Choosing moments to bound the energy of a C₁₁H₁₁ cation with one hexagon in the Pariser–Parr–Pople model

The neutral parent is C₁₁H₁₁, with the SMILES [CH2]C(=C)C(=C)c1ccccc1. Its 11 carbons, numbered in that order, have one π orbital each, and the 11 bonds are 1–2–3, 4–5, 6–7–8–9–10–11, 2–4, 4–6 and 6–11. The Hamiltonian is H = −t Σ hᵢⱼ + U Σ nᵢ↑nᵢ↓ + Σ Vᵢⱼ(nᵢ − 1)(nⱼ − 1), where hᵢⱼ = Σσ (c†ᵢσ cⱼσ + h.c.) hops along a bond. Here t = 2.4 eV and U = 11.26 eV. The geometry is idealized as flat, with bonds of 1.4 Å, regular rings, radial bonds from the rings and 120° angles in the chains; 1–2–4–5 and 2–4–6–7 are trans. The last sum has each pair of atoms once. At r Å apart, Vᵢⱼ is Ohno's form U/√(1 + (Ur/14.4)²) rounded to 0.01 eV, which at the shortest distances gives 7.59 eV at 1.40 Å, 5.25 eV at 2.425 Å and 4.68 eV at 2.80 Å.

E₀ is the lowest energy of this finite lattice model with 10 π electrons. Which of nine families of constraints raise a lower bound on it most?

Bounds are rounded outwards (lower ones down, upper ones up), and in the table of candidates, shares between 1.5% and 2% are rounded down. Unless stated otherwise, gaps and percentages come from the printed numbers.

The Hückel levels are ±5.402, ±4.308, ±2.786, ±2.400, ±1.447 and 0 eV, so 10 free electrons close a shell below a gap of 1.447 eV, at a total of −32.69 eV. With the interaction, the best determinant found, with Sᶻ = 1, gives E₀ ≤ −23.690 eV, and a Lanczos vector of spin 0 over 213,444 determinants gives E₀ ≤ −25.176 eV. Their difference, 1.486 eV, serves as the correlation energy.

A ground state makes the matrix ⟨A†B⟩ positive semidefinite for A, B in any list of operators, and has ⟨A†(Σnᵢ − 10)⟩ = 0, so the least ⟨H⟩ under these conditions is a lower bound. The first list has 1, cᵢσ, nᵢ, nᵢ↑nᵢ↓, cᵢ↑cᵢ↓, the spins Sᵢ and their adjoints. Averaging over spin rotations leaves 407 unknown moments, and the bound is −33.429 eV. No state has the optimal moments found. They make atom 6 empty, single and double with probabilities p₀ = 0.040, p₁ = 0.960 and p₂ = 0.000, for which Cauchy–Schwarz limits √(⟨h₄₆⟩² + ⟨h₆₇⟩² + ⟨h₆,₁₁⟩²) to √(8p₁)(√p₀ + √p₂) = 0.55, yet they have √(0.877² + 1.112² + 1.107²) = 1.80.

At atom 2 the equations of motion are
  [c₂↑, H] = −2.4c₁↑ − 2.4c₃↑ − 2.4c₄↑ + 11.26n₂↓c₂↑ + φc₂↑,
  [n₂↓c₂↑, H] = 11.26n₂↓c₂↑ + φn₂↓c₂↑ − 2.4(n₂↓c₁↑ − S⁻₂c₁↓ + c†₁↓c₂↑c₂↓) − 2.4(n₂↓c₃↑ − S⁻₂c₃↓ + c†₃↓c₂↑c₂↓) − 2.4(n₂↓c₄↑ − S⁻₂c₄↓ + c†₄↓c₂↑c₂↓),
where φ = 7.59(n₁ − 1) + 7.59(n₃ − 1) + 7.59(n₄ − 1) + 5.25(n₅ − 1) + … is the potential of the other atoms.
They suggest some of these nine candidates, each taken together with adjoints, spin-rotated images and i ↔ j:
- Hubbard operators: nᵢ↓cᵢ↑ on the 11 atoms
- bond hops: c†ᵢσ cⱼσ′ on the 11 bonds
- spin-dressed electrons: Sᶻᵢcⱼ↑ + S⁻ᵢcⱼ↓ on the 11 bonds
- charge-dressed electrons: nᵢcⱼ↑ on the 11 bonds
- electron triples: cᵢ↑cᵢ↓cⱼ↑ on the 11 bonds
- exchange operators: Sᵢ·Sⱼ on the 11 bonds
- distant spin dressings: Sᶻᵢcₖ↑ + S⁻ᵢcₖ↓ on the 14 pairs i, k two bonds apart
- distant charge dressings: nᵢcₖ↑ on the 14 pairs i, k two bonds apart
- two-site density matrices: ρ ⪰ 0 on the 11 bonds

Each round tries every candidate left. The table gives the share of the remaining gap that it closes, and the best is kept. A row ends when its family is kept, and too large means over 3500 moments. Nothing tried in round 6 reaches 2%, so we stop there. Figures for sets whose bounds aren't printed use unrounded values.

candidate | round 1 | round 2 | round 3 | round 4 | round 5 | round 6
Hubbard operators | 36% | 10% | 10%
bond hops | 69%
spin-dressed electrons | 0% | 16%
charge-dressed electrons | 26% | 5% | 6% | 22%
electron triples | <0.1% | 5% | 3% | 3% | <0.1% | 1%
exchange operators | 0% | 0.3% | 1% | 1.6% | 1% | 1%
distant spin dressings | 0% | 2% | 2% | 8% | too large | too large
distant charge dressings | 2% | 1.5% | 6% | 10% | too large | too large
two-site density matrices | 19% | 1.5% | 9% | 7% | 5%

round | added | moments | largest block | seconds for the kept set | E₀ ≥ | gap/correlation energy
1 | bond hops | 932 | 44 | 1.8 | −27.749 | 173%
2 | spin-dressed electrons | 1305 | 44 | 3.1 | −27.343 | 146%
3 | Hubbard operators | 1635 | 44 | 3.5 | −27.133 | 132%
4 | charge-dressed electrons | 2537 | 66 | 11 | −26.698 | 102%
5 | two-site density matrices | 2537 | 66 | 12 | −26.625 | 98%

The charge-dressed electrons work together with the Hubbard operators: they raise the bound by 0.130 eV in round 3, but by 0.435 eV in round 4. Once the bond hops are in, the gain from Hubbard operators falls from 2.967 eV to 0.247 eV. Leaving one family out of the final set multiplies its gap by 1.55 (bond hops), 1.30 (spin-dressed electrons), 1.26 (Hubbard operators), 1.26 (charge-dressed electrons) and 1.05 (two-site density matrices).

Here are some uncertified moments of the optima found, beside the trial state's. Some spin correlations are left out.

moment | round 1 | round 2 | round 5 | trial state
⟨n₁⟩ | 0.817 | 0.793 | 0.796 | 0.536
⟨n₂⟩ | 0.972 | 0.972 | 0.965 | 0.980
⟨n₃⟩ | 0.788 | 0.766 | 0.774 | 0.588
⟨n₄⟩ | 1.004 | 1.009 | 1.024 | 1.057
⟨n₅⟩ | 0.835 | 0.842 | 0.841 | 0.876
⟨n₁↑n₁↓⟩ | 0.042 | 0.040 | 0.047 | 0.021
⟨n₂↑n₂↓⟩ | 0.176 | 0.213 | 0.202 | 0.221
⟨n₃↑n₃↓⟩ | 0.036 | 0.035 | 0.043 | 0.025
⟨n₄↑n₄↓⟩ | 0.189 | 0.202 | 0.215 | 0.230
⟨n₅↑n₅↓⟩ | 0.067 | 0.076 | 0.079 | 0.107
⟨h₁₂⟩ | 1.273 | 1.251 | 1.220 | 1.250
⟨h₂₃⟩ | 1.290 | 1.276 | 1.246 | 1.249
⟨h₂₄⟩ | 0.798 | 0.769 | 0.752 | 0.705
⟨h₄₅⟩ | 1.481 | 1.486 | 1.498 | 1.609
⟨h₄₆⟩ | 0.889 | 0.849 | 0.799 | 0.651
⟨S₁·S₂⟩ | – | −0.211 | −0.205 | −0.167
⟨S₂·S₃⟩ | – | −0.213 | −0.209 | −0.175
⟨S₂·S₄⟩ | – | −0.071 | −0.077 | −0.059
⟨S₄·S₅⟩ | – | −0.297 | −0.331 | −0.370

The mean occupations per one-electron orbital, each rounded on its own, are:

level | round 1 | round 2 | round 5 | trial state
−5.402 | 1.998 | 1.990 | 1.983 | 1.979
−4.308 | 1.993 | 1.982 | 1.961 | 1.962
−2.786 | 1.958 | 1.953 | 1.877 | 1.922
−2.400 | 1.820 | 1.817 | 1.794 | 1.937
−1.447 | 1.646 | 1.602 | 1.606 | 1.855
0.000 | 0.524 | 0.505 | 0.573 | 0.098
1.447 | 0.019 | 0.050 | 0.086 | 0.092
2.400 | 0.001 | 0.024 | 0.045 | 0.061
2.786 | 0.014 | 0.029 | 0.038 | 0.058
4.308 | 0.012 | 0.027 | 0.022 | 0.017
5.402 | 0.014 | 0.021 | 0.016 | 0.019

With the multipliers checked in interval arithmetic, the families kept give −26.625 ≤ E₀ ≤ −25.176 eV. For the plain Hubbard model on the same graph, in units of t, here is the bracket with the first list and Hubbard operators, and the share of it that one more family closes.

model | Hubbard, U = 1t | Hubbard, U = 2t | Hubbard, U = 4t
E₀ ≤ | −11.447 | −9.670 | −7.280
E₀ ≥ | −11.622 | −10.332 | −8.639
bond hops | 5% | 8% | 4%
spin-dressed electrons | 68% | 59% | 47%
charge-dressed electrons | 36% | 19% | 13%
electron triples | 0% | 0% | 0%
exchange operators | 0% | 0% | 0%
distant spin dressings | 44% | 36% | 27%
distant charge dressings | 20% | 11% | 7%
two-site density matrices | 10% | 4% | 7%